Magnetization curves of an Ising model on the rectangular lattice, with J₁, J₂, J₃, J₄ and J₆

The infinite rectangular lattice consists of the integer points (x, y), with metric R² = x² + 2y². Each site has a spin σ = ±1, and H = Σ J σᵢσⱼ, counting each pair once, with couplings labelled by symmetry class.

class | R² | example | pairs per site
1 | 1 | (0,0) to (1,0) | 1
2 | 2 | (0,0) to (0,1) | 1
3 | 3 | (0,0) to (1,1) | 2
4 | 4 | (0,0) to (2,0) | 1
6 | 8 | (0,0) to (0,2) | 1

Bound the least energy per site E₀ at each magnetization M from 0 to 1, for (J₁, J₂, J₃, J₄, J₆) = (20, −3, 7, 4, 3), (6, 2, 3, −4, 2), (4, 3, 2, 1, 1), (10, 3, 3, 2, 1), (10, 5, 1, 3, 1), (5, 2, 2, 1, 1), (10, 1, 5, 11, 10) and (3, 1, 1, 2, 1).

With spatial averages M = ⟨σ⟩ and C = ⟨σᵢσⱼ⟩, the energy per site is E = J₁C₁ + J₂C₂ + 2J₃C₃ + J₄C₄ + J₆C₆. An inequality that holds in every state of a small cluster can be averaged over all the cluster's symmetry images. That makes it a linear constraint on these moments in any configuration, periodic or not. Below, a, b, c, … are the values on a cluster's sites, in order, and brackets give the classes of their pairs. Coexisting domains of two structures attain the chord between their points (M, E). Kanamori's method proves a chord to be E₀ by writing E minus the chord as a sum of nonnegative terms.

For (20, −3, 7, 4, 3), E = 20C₁ − 3C₂ + 14C₃ + 4C₄ + 3C₆. A search of periodic cells suggests these structures, with moments (M, C₁, C₂, C₃, C₄, C₆):
I: σ = −1 only where x ≡ 0 mod 2 (2-site cell); (0, −1, 1, −1, 1, 1); E = −30
II: σ = −1 only where x ≡ 0 mod 3 (3-site cell); (1/3, −1/3, 1, −1/3, −1/3, 1); E = −38/3
III: σ = −1 only at (0,0), (0,3), with periods (2,2), (2,−2) (8-site cell); (1/2, 0, 1/2, 0, 0, 0); E = −3/2
IV: σ = +1 everywhere; (1, 1, 1, 1, 1, 1); E = 38

On the pair a (0,0), b (1,0) [in class 1], L₁ = ⟨(1−a)(1−b)⟩ = 1 − 2M + C₁ ≥ 0.
On the right triangle a (0,0), b (1,0), c (0,1) [ab in class 1; ac in 2; bc in 3], ⟨(a+b−c)²⟩ = 3 + 2C₁ − 2C₂ − 2C₃ ≥ 1, as the sum is odd, so L₂ = 1 + C₁ − C₂ − C₃ ≥ 0.
On the rhombus a (0,−1), b (−1,0), c (1,0), d (0,1) [ab, ac, bd, cd in 3; bc in 4; ad in 6], ⟨(a+b+c+d−1)²⟩ = 5 − 8M + 8C₃ + 2C₄ + 2C₆ ≥ 1, so L₃ = 2 − 4M + 4C₃ + C₄ + C₆ ≥ 0.
Chord I–II is exact, as E − (52M − 30) = 18L₁ + 2L₂ + 4L₃ + (1 − C₂) + (1 − C₆) ≥ 0.
On (0,0), (2,0) [in class 4], L₄ = ⟨(1−a)(1−b)⟩ = 1 − 2M + C₄ ≥ 0.
On (0,0), (1,1) [in class 3], L₅ = ⟨(1−a)(1−b)⟩ = 1 − 2M + C₃ ≥ 0.
On (0,0), (0,1), (0,2) [ab, bc in 2; ac in 6], (a−b+c)² ≥ 1 gives L₆ = 1 − 2C₂ + C₆ ≥ 0.
Chord II–III is exact, as E − (67M − 35) = 20L₁ + (3/2)L₃ + (5/2)L₄ + 8L₅ + (3/2)L₆ ≥ 0.
On (0,0), (0,2) [in class 6], L₇ = ⟨(1−a)(1−b)⟩ = 1 − 2M + C₆ ≥ 0.
Chord III–IV is exact, as E − (79M − 41) = 20L₁ + 4L₄ + 14L₅ + (3/2)L₆ + (3/2)L₇ ≥ 0.

So in a field, with energy E − hM, M = 0 for 0 < h < 52, M = 1/3 for 52 < h < 67, M = 1/2 for 67 < h < 79 and M = 1 for h > 79. A linear program at fixed M also bounds E₀, starting from the range that the one-site moment leaves each term alone (Fréchet's inequalities). The table gives its bound at the M of I, II and III as larger clusters are admitted, and the worst gap there, relative to the 30 by which I beats a random arrangement with the same M, which has E = 0.

M | 0 | 1/3 | 1/2 | gap
each term alone (Fréchet) | −44 | −50/3 | −3 | 47%
plus L on ≤ 3 sites | −41 | −44/3 | −3/2 | 37%
plus L on ≤ 4 sites | −30 | −38/3 | −3/2 | 0

For (6, 2, 3, −4, 2), E = 6C₁ + 2C₂ + 6C₃ − 4C₄ + 2C₆. The candidates are:
I: M = 0, E = −12
V: σ = −1 only where 3x + y ≡ 0, 1 mod 6 (6-site cell); (1/3, −1/3, 1/3, −1/3, 1, −1/3); E = −8
VI: σ = −1 only where 2x + y ≡ 0 mod 4 (4-site cell); (1/2, 0, 0, 0, 1, 0); E = −4
IV: M = 1, E = 12

On the rectangle a (0,0), b (1,0), c (0,1), d (1,1) [ab, cd in 1; ac, bd in 2; ad, bc in 3], ⟨(a+b+c+d−1)²⟩ = 5 − 8M + 4C₁ + 4C₂ + 4C₃ ≥ 1, so L₈ = 1 − 2M + C₁ + C₂ + C₃ ≥ 0.
Chord I–V is exact, as E − (12M − 12) = 2L₆ + 6L₈ + 4(1 − C₄) ≥ 0.
Chord V–VI is exact, as E − (24M − 16) = 4L₁ + 4L₅ + 2L₇ + 2L₈ + 4(1 − C₄) ≥ 0.
On (0,0), (0,1) [in class 2], L₉ = ⟨(1−a)(1−b)⟩ = 1 − 2M + C₂ ≥ 0.
Chord VI–IV is exact, as E − (32M − 20) = 6L₁ + 6L₅ + 2L₇ + 2L₉ + 4(1 − C₄) ≥ 0.
So M = 0 for 0 < h < 12, M = 1/3 for 12 < h < 24, M = 1/2 for 24 < h < 32 and M = 1 for h > 32. At M = 0 the linear program's bound, with Fréchet's inequalities always kept, drops from −12 to −14 without L₆ and −17 without L₈. No other single L matters there.

For (4, 3, 2, 1, 1), E = 4C₁ + 3C₂ + 4C₃ + C₄ + C₆. The candidates are:
VII: σ = −1 only where 2x + y ≡ 0, 1 mod 4 (4-site cell); (0, −1, 0, 0, 1, −1); E = −4
VIII: σ = −1 only where 2x − y ≡ 0, 1 mod 5 (5-site cell); (1/5, −3/5, 1/5, −1/5, 1/5, −3/5); E = −3
IX: σ = −1 only where x − y ≡ 0 mod 3 (3-site cell); (1/3, −1/3, −1/3, 1/3, −1/3, −1/3); E = −5/3
X: σ = −1 only where 2x − y ≡ 0 mod 5 (5-site cell); (3/5, 1/5, 1/5, 1/5, 1/5, 1/5); E = 13/5
IV: M = 1, E = 13

On (0,0), (1,0), (2,0) [ab, bc in 1; ac in 4], (a+b+c)² ≥ 1 gives L₁₀ = 1 + 2C₁ + C₄ ≥ 0.
On a (0,−1), b (−1,0), c (0,0), d (1,0), e (0,1) [bc, cd in 1; ac, ce in 2; ab, ad, be, de in 3; bd in 4; ae in 6], ⟨(a+b+c+d+e)²⟩ = 5 + 4C₁ + 4C₂ + 8C₃ + 2C₄ + 2C₆ ≥ 1, so L₁₁ = 2 + 2C₁ + 2C₂ + 4C₃ + C₄ + C₆ ≥ 0.
Chord VII–VIII is exact, as E − (5M − 4) = (1/2)L₇ + 2L₈ + (1/2)L₁₀ + (1/2)L₁₁ ≥ 0.
On the sites of L₁₁, ⟨(a+b+c+d+e−2)²⟩ = 9 − 20M + 4C₁ + 4C₂ + 8C₃ + 2C₄ + 2C₆ ≥ 1, so L₁₂ = 4 − 10M + 2C₁ + 2C₂ + 4C₃ + C₄ + C₆ ≥ 0.
Chord VIII–IX is exact, as E − (10M − 5) = (1/2)L₇ + 2L₈ + (1/2)L₁₀ + (1/2)L₁₂ ≥ 0.
Chord IX–X is exact, as E − (16M − 7) = 2L₁ + L₉ + L₁₂ ≥ 0.
Chord X–IV is exact, as E − (26M − 13) = 4L₁ + L₄ + 4L₅ + L₇ + 3L₉ ≥ 0.
So M = 0 for 0 < h < 5, M = 1/5 for 5 < h < 10, M = 1/3 for 10 < h < 16, M = 3/5 for 16 < h < 26 and M = 1 for h > 26. At M = 0 the linear program's bound drops from −4 to −5 without L₈, −5 without L₁₀ and −5 without L₁₁. No other single L matters there.

For (10, 3, 3, 2, 1), E = 10C₁ + 3C₂ + 6C₃ + 2C₄ + C₆. The candidates are:
I: M = 0, E = −10
VIII: M = 1/5, E = −34/5
XI: σ = −1 only where x + 2y ≡ 0 mod 4 (4-site cell); (1/2, 0, 0, 0, 0, 1); E = 1
X: M = 3/5, E = 22/5
IV: M = 1, E = 22

Chord I–VIII is exact, as E − (16M − 10) = 3L₁ + (1/2)L₃ + (1/2)L₆ + 4L₈ + (3/2)L₁₀ ≥ 0.
On a (−1,0), b (0,0), c (1,0), d (0,1) [ab, bc in 1; bd in 2; ad, cd in 3; ac in 4], ⟨(a+b+c+d−1)²⟩ = 5 − 8M + 4C₁ + 2C₂ + 4C₃ + 2C₄ ≥ 1, so L₁₃ = 2 − 4M + 2C₁ + C₂ + 2C₃ + C₄ ≥ 0.
Chord VIII–XI is exact, as E − (26M − 12) = 6L₁ + L₁₂ + L₁₃ ≥ 0.
Chord XI–X is exact, as E − (34M − 16) = 8L₁ + L₄ + 2L₅ + L₉ + L₁₂ ≥ 0.
Chord X–IV is exact, as E − (44M − 22) = 10L₁ + 2L₄ + 6L₅ + L₇ + 3L₉ ≥ 0.
So M = 0 for 0 < h < 16, M = 1/5 for 16 < h < 26, M = 1/2 for 26 < h < 34, M = 3/5 for 34 < h < 44 and M = 1 for h > 44.

For (10, 5, 1, 3, 1), E = 10C₁ + 5C₂ + 2C₃ + 3C₄ + C₆. The candidates are:
XII: σ = −1 only where x + y ≡ 0 mod 2 (2-site cell); (0, −1, −1, 1, 1, 1); E = −9
IX: M = 1/3, E = −17/3
X: M = 3/5, E = 21/5
IV: M = 1, E = 21

On the sites of L₆, (a+b+c)² ≥ 1 gives L₁₄ = 1 + 2C₂ + C₆ ≥ 0.
Chord XII–IX is exact, as E − (10M − 9) = 2L₁ + 2L₈ + L₉ + 3L₁₀ + L₁₄ ≥ 0.
Chord IX–X is exact, as E − (37M − 18) = 9L₁ + (5/2)L₄ + (1/2)L₇ + 4L₉ + (1/2)L₁₂ ≥ 0.
Chord X–IV is exact, as E − (42M − 21) = 10L₁ + 3L₄ + 2L₅ + L₇ + 5L₉ ≥ 0.
So M = 0 for 0 < h < 10, M = 1/3 for 10 < h < 37, M = 3/5 for 37 < h < 42 and M = 1 for h > 42. At M = 0 the linear program's bound drops from −9 to −11 without L₈, −15 without L₁₀ and −11 without L₁₄. No other single L matters there.

For (5, 2, 2, 1, 1), E = 5C₁ + 2C₂ + 4C₃ + C₄ + C₆. The candidates are:
I: M = 0, E = −5
VIII: M = 1/5, E = −19/5
X: M = 3/5, E = 13/5
IV: M = 1, E = 13

Chord I–VIII is exact, as E − (6M − 5) = (3/4)L₆ + 3L₈ + (3/4)L₁₀ + (1/4)L₁₁ ≥ 0.
Chord VIII–X is exact, as E − (16M − 7) = 3L₁ + L₁₂ ≥ 0.
Chord X–IV is exact, as E − (26M − 13) = 5L₁ + L₄ + 4L₅ + L₇ + 2L₉ ≥ 0.
So M = 0 for 0 < h < 6, M = 1/5 for 6 < h < 16, M = 3/5 for 16 < h < 26 and M = 1 for h > 26. At M = 0 the linear program's bound drops from −5 to −16/3 without L₁₁. No other single L matters there.

For (10, 1, 5, 11, 10), E = 10C₁ + C₂ + 10C₃ + 11C₄ + 10C₆. The candidates are:
XIII: σ = −1 only where x − y ≡ 0, 1 mod 4 (4-site cell); (0, 0, 0, 0, −1, −1); E = −21
XIV: σ = −1 only where 6x − y ≡ 0, 1, 4, 5, 8, 11 mod 14 (14-site cell); (1/7, −1/7, −1/7, 0, −5/7, −5/7); E = −116/7
XV: σ = −1 only where 2x − y ≡ 0, 1 mod 6 (6-site cell); (1/3, −1/3, 1/3, 0, −1/3, −1/3); E = −10
III: M = 1/2, E = 1/2
X: M = 3/5, E = 42/5
IV: M = 1, E = 42

Chord XIII–XIV is exact, as E − (31M − 21) = (5/2)L₃ + (7/2)L₄ + 7L₇ + 5L₁₀ + (1/2)L₁₄ ≥ 0.
On a (1,−1), b (−1,0), c (0,0), d (1,0), e (2,0), f (3,0), g (0,1), k (1,1), l (2,1), add these lines, whose means follow the arrows:
  −a − 2(d + g + l) − 3(c + e + k) → −16M
  3(cd + de) + 2(gk + kl) + bc + ef → 12C₁
  2(cg + el) + dk − ad → 4C₂
  2(ck + dg + dl + ek) → 8C₃
  3ce + 2gl + bd + df → 7C₄
  2ak → 2C₆
  2(cl + eg) − (ab + af + bk + fk) → 0, in a further class 5, with R² = 6
Over 2⁹ states the least sum is −11, so L₁₅ = 11 − 16M + 12C₁ + 4C₂ + 8C₃ + 7C₄ + 2C₆ ≥ 0.
Chord XIV–XV is exact, as E − ((69/2)M − 43/2) = 2L₃ + (15/4)L₄ + (15/2)L₇ + (7/2)L₁₀ + (1/4)L₁₅ ≥ 0.
Chord XV–III is exact, as E − (63M − 31) = 9L₁ + 2L₃ + (17/2)L₄ + (15/2)L₇ + (1/2)L₁₂ ≥ 0.
Chord III–X is exact, as E − (79M − 39) = 9L₁ + (21/2)L₄ + 8L₅ + (19/2)L₇ + (1/2)L₁₂ ≥ 0.
Chord X–IV is exact, as E − (84M − 42) = 10L₁ + 11L₄ + 10L₅ + 10L₇ + L₉ ≥ 0.
So M = 0 for 0 < h < 31, M = 1/7 for 31 < h < 69/2, M = 1/3 for 69/2 < h < 63, M = 1/2 for 63 < h < 79, M = 3/5 for 79 < h < 84 and M = 1 for h > 84. At M = 0 the linear program's bound drops from −21 to −89/4 without L₁₀. No other single L matters there.

For (3, 1, 1, 2, 1), E = 3C₁ + C₂ + 2C₃ + 2C₄ + C₆. The candidates are:
XIII: M = 0, E = −3
XIV: M = 1/7, E = −19/7
IX: M = 1/3, E = −5/3
X: M = 3/5, E = 9/5
IV: M = 1, E = 9

Chord XIII–XIV is exact, as E − (2M − 3) = (1/2)L₃ + (3/2)L₁₀ + (1/2)L₁₄ ≥ 0.
Chord XIV–IX is exact, as E − ((11/2)M − 7/2) = (1/4)L₄ + (1/2)L₇ + (1/4)L₁₅ ≥ 0.
Chord IX–X is exact, as E − (13M − 6) = 2L₁ + (3/2)L₄ + (1/2)L₇ + (1/2)L₁₂ ≥ 0.
Chord X–IV is exact, as E − (18M − 9) = 3L₁ + 2L₄ + 2L₅ + L₇ + L₉ ≥ 0.
So M = 0 for 0 < h < 2, M = 1/7 for 2 < h < 11/2, M = 1/3 for 11/2 < h < 13, M = 3/5 for 13 < h < 18 and M = 1 for h > 18. At M = 0 the linear program's bound drops from −3 to −7/2 without L₁₀. No other single L matters there.

The searches whose results were kept took 0.4 s, with candidate clusters and inequalities already listed.